Borromean windows of AAAAB and its parts, in Morse wells

Particles move in the three-dimensional continuum at zero total momentum, with H = Σkᵢpᵢ² + gΣxᵢⱼ v(rᵢⱼ), p = −i∇ and v(r) = exp(−2r) − exp(−r). Here k = ħ²/2m is 1/5 for A and 1 for B, and x is 0.33 for AA and 1 for AB. Like particles are bosons. For AAA, AAB, AAAA, AAAB and AAAAB, numbered as written, bound the critical g above which H has negative spectrum. Which can be bound while none of their parts is?

Bounds are rounded outwards (lower ones down, upper ones up), which can only narrow a proved window. The table's ratios come from the printed bounds, and are also rounded outwards.

Counting nodes at zero energy shows that p² + gv first binds at g₀ ∈ [1.8283, 1.8284]. So a pair binds at g₀(kᵢ + kⱼ)/x, which is in [2.216, 2.217] for AA and [2.193, 2.195] for AB.
If the kinetic energy T is at least Σaᵢⱼpᵢⱼ², with each pᵢⱼ conjugate to rᵢⱼ, then H ≥ 0 for g ≤ g₀ min(a/x). The naive shares (kᵢ + kⱼ)/(number of bodies − 1) drop each pair's overall motion, and Hall and Post's (kᵢ + kⱼ)(mᵢ + mⱼ)/Σm do not. Better still, take a simplex with squared edges Dᵢⱼ, put (Dⱼₗ − Dᵢₗ)/2Dᵢⱼ of each spectator's pₗ into pᵢⱼ, match T whenever pᵢ = −pⱼ and the rest vanish, and tune D until a is nearly proportional to x. Shares and their equations are exact rationals, used unrounded, and decimals of a/x are rounded down. In the other direction, a trial state has negative energy above g = ⟨T⟩/⟨−Σxv⟩.

AAA. For AA, the naive a/x = 20/33 gives 1.108, and Hall and Post's 0.8080 gives 1.477. A Gaussian with ⟨r²⟩ ≈ 19.4 has ⟨T⟩ ≤ 0.09264 and ⟨Σxv⟩ ≤ −0.04224, so its energy is negative from g = 2.194.

AAB. For AA and AB, the naive a/x = (20/33, 3/5) gives 1.096, and Hall and Post's (1.101, 0.6545) gives 1.196. Edges D₁₂ = 8 and D₁₃ = 13 give p₁₂ = (p₁ − p₂)/2 and p₁₃ = (p₁ − p₃)/2 + (5/26)p₂. Matching needs
a₁₂ + (32/169) a₁₃ = 2/5
(1/4) a₁₂ + (250/169) a₁₃ = 6/5
so T = (14/55) p₁₂² + (169/220) (p₁₃² + p₂₃²). Now a/x ≥ (0.7713, 0.7681), and nothing binds up to 1.404. A Gaussian with ⟨r²⟩ ≈ (14.0, 21.1) has ⟨T⟩ ≤ 0.2046 and ⟨Σxv⟩ ≤ −0.09760, so its energy is negative from g = 2.097.

AAAA. For AA, the naive a/x = 0.4040 gives 0.738, and Hall and Post's 20/33 gives 1.108. A Gaussian with ⟨r²⟩ ≈ 19.4 has ⟨T⟩ ≤ 0.1390 and ⟨Σxv⟩ ≤ −0.08448, so its energy is negative from g = 1.646.

AAAB. For AA and AB, the naive a/x = (0.4040, 2/5) gives 0.731, and Hall and Post's (25/33, 9/20) gives 0.822. Edges D₁₂ = 7 and D₁₄ = 11 give p₁₂ = (p₁ − p₂)/2 and p₁₄ = (p₁ − p₄)/2 + (2/11)(p₂ + p₃). Matching needs
(3/2) a₁₂ + (49/242) a₁₄ = 2/5
(1/2) a₁₂ + (467/242) a₁₄ = 6/5
so T = (32/169) (p₁₂² + p₁₃² + p₂₃²) + (484/845) (p₁₄² + p₂₄² + p₃₄²). Now a/x ≥ (0.5737, 0.5727), and nothing binds up to 1.047. A Gaussian with ⟨r²⟩ ≈ (15.0, 22.1) has ⟨T⟩ ≤ 0.2602 and ⟨Σxv⟩ ≤ −0.1663, so its energy is negative from g = 1.565.

AAAAB. For AA and AB, the naive a/x = (10/33, 3/10) gives 0.548, and Hall and Post's (0.5772, 12/35) gives 0.626. Edges D₁₂ = 13 and D₁₅ = 20 give p₁₂ = (p₁ − p₂)/2 and p₁₅ = (p₁ − p₅)/2 + (7/40)(p₂ + p₃ + p₄). Matching needs
2 a₁₂ + 0.2113 a₁₅ ≈ 0.4
(3/4) a₁₂ + 2.3669 a₁₅ ≈ 1.2
so T ≈ 0.1515 (p₁₂² + p₁₃² + p₁₄² + p₂₃² + p₂₄² + p₃₄²) + 0.4590 (p₁₅² + p₂₅² + p₃₅² + p₄₅²). Now a/x ≥ (0.4591, 0.4589), and nothing binds up to 0.839. A Gaussian with ⟨r²⟩ ≈ (15.8, 22.7) has ⟨T⟩ ≤ 0.3120 and ⟨Σxv⟩ ≤ −0.2491, so its energy is negative from g = 1.253.

Sums of correlated Gaussians (their number and time in brackets) give upper bounds. The last column is the critical g relative to the g at which one of the cluster's pairs first binds, so it is at most 1.
cluster | critical g ≥ | ≤, small basis | ≤, large basis | ratio
AAA | 1.477 | 1.769 (8, 0.4 s) | 1.767 (32, 5.4 s) | [0.666, 0.798]
AAB | 1.404 | 1.694 (8, 0.2 s) | 1.685 (32, 2.5 s) | [0.639, 0.769]
AAAA | 1.108 | 1.411 (6, 1.5 s) | 1.409 (28, 38 s) | [0.499, 0.636]
AAAB | 1.047 | 1.341 (6, 0.5 s) | 1.333 (28, 8.9 s) | [0.476, 0.608]
AAAAB | 0.839 | 1.104 (6, 2.8 s) | 1.100 (28, 61 s) | [0.382, 0.502]
AAA is bound with no bound part for 1.767 < g ≤ 2.216. AAB is bound with no bound part for 1.685 < g ≤ 2.193. AAAA is bound with no bound part for 1.409 < g ≤ 1.477. AAAB is bound with no bound part for 1.333 < g ≤ 1.404. AAAAB has negative spectrum before any pair does, but AAAB is only excluded up to 1.047, so which of them binds first is undecided.